The first gap of a non-separable two-dimensional optical lattice, without searching the zone

An atom in the infinite continuum has H = −(∂x² + 1.5∂y²) + V, of period 2π in each coordinate, with

V = −1.5 C₁ − 1.5 C₂ − 0.6 C₃
C₁ = cos x
C₂ = cos y
C₃ = cos x cos y

All quantities are dimensionless, and Eₙ(k) is the nth Bloch level. Bound Δ = min E₂(k) − max E₁(k).

Bounds are rounded outwards (lower ones down, upper ones up). Percentages and bounds on Δ come from the printed numbers.

First compare with separable potentials. For factors in [−1, 1], a product falls short of 1 by at most the sum of their shortfalls, and is at most the mean of their squares. Both bounds are exact at the origin:

−1 + cos x + cos y ≤ C₃ ≤ 1/2 + (1/4) cos 2x + (1/4) cos 2y
V ≥ V₋ = −0.3 − 1.5 cos x − 0.15 cos 2x − 1.5 cos y − 0.15 cos 2y
V ≤ V₊ = 0.6 − 2.1 cos x − 2.1 cos y

Their bands are sums of one-dimensional bands, whose edges are periodic or antiperiodic levels. Leaving out the constants:

axis | V₋: band 1 starts above | V₋: band 2 starts above | V₊: band 1 ends below
x | −0.751 | 0.678 | −1.140
y | −0.597 | 0.928 | −0.937

So E₁ ≤ 0.6 − 1.14 − 0.937 = −1.477 and, exciting along x, E₂ ≥ −0.3 + 0.678 − 0.597 = −0.219. That proves Δ ≥ 1.258.

Next put walls at x, y = ±π. Every Bloch state is allowed by free (Neumann) walls, and every state within hard (Dirichlet) walls obeys any Bloch condition. So at all k, E₂ is at least the second free level N₂, and E₁ at most the first hard level D₁. The box's states separate by parity. Term by term, V ≥ v = −(1.5×1 + 1.5×1 + 0.6×1) = −3.6.

The factor cosⁿ(x/2) vanishes on the walls, and has ⟨−∂x²⟩ = n²/(8n − 4) and ⟨cos hx⟩ = n!²/[(n − h)!(n + h)!]. The product with n = 3 and 2 has kinetic energy 9/20 + 1/2, and ⟨C₁⟩ = 3/4, ⟨C₂⟩ = 2/3 and ⟨C₃⟩ = 1/2. So D₁ ≤ −1.475.

N₂ is the least of the second all-even free level and the other parities' lowest ones.

In large bases of sines and cosines, Ritz's method and a Schur complement, with V ≥ −3.6 on the omitted functions, give:

walls | first function | its energy | lowest level | second level
free | 1 | 0 | [−1.555, −1.554] | [1.058, 1.059]
free | sin(y/2) | 1.125 | [0.226, 0.227] | –
free | sin(x/2) | 1 | [0.02711, 0.02712] | –
free | sin(x/2) sin(y/2) | 1.975 | [1.513, 1.514] | –
hard | cos(x/2) cos(y/2) | −1.025 | [−1.52155, −1.52154] | –

So N₂ ≥ 0.02711, from the sin(x/2) level, D₁ ≤ −1.52154, and Δ ≥ 1.54865. Conversely, E₂ ≤ 0.02712 at k = (1/2, 0) and E₁ ≥ −1.52155 at (1/2, 1/2), so Δ ≤ 1.54867. Reflected in the walls, a box's states are Bloch states, and here the walls lose nothing within the precision. Smaller bases, with at least one function for each level, fall short of that upper bound on Δ as follows.

kinetic energy up to | free functions | N₂ ≥ | D₁ ≤ | Δ ≥ | relative shortfall | time
1 | 5 | −2.45 | −1.02 | −1.43 | 192% | 15 ms
2.5 | 10 | −1.11 | −1.02 | −0.09 | 106% | 27 ms
5 | 17 | −0.04 | −1.47 | 1.43 | 7.7% | 15 ms
10 | 33 | 0.0265 | −1.5205 | 1.5470 | 0.11% | 19 ms
20 | 60 | 0.02710 | −1.52153 | 1.54863 | 0.0026% | 18 ms

Moving one pair of walls to 0 and 2π gives N₂ ≥ −1.549 and D₁ ≤ 0.071 for x; N₂ ≥ −1.528 and D₁ ≤ 0.241 for y. Each of these fails to separate the bands.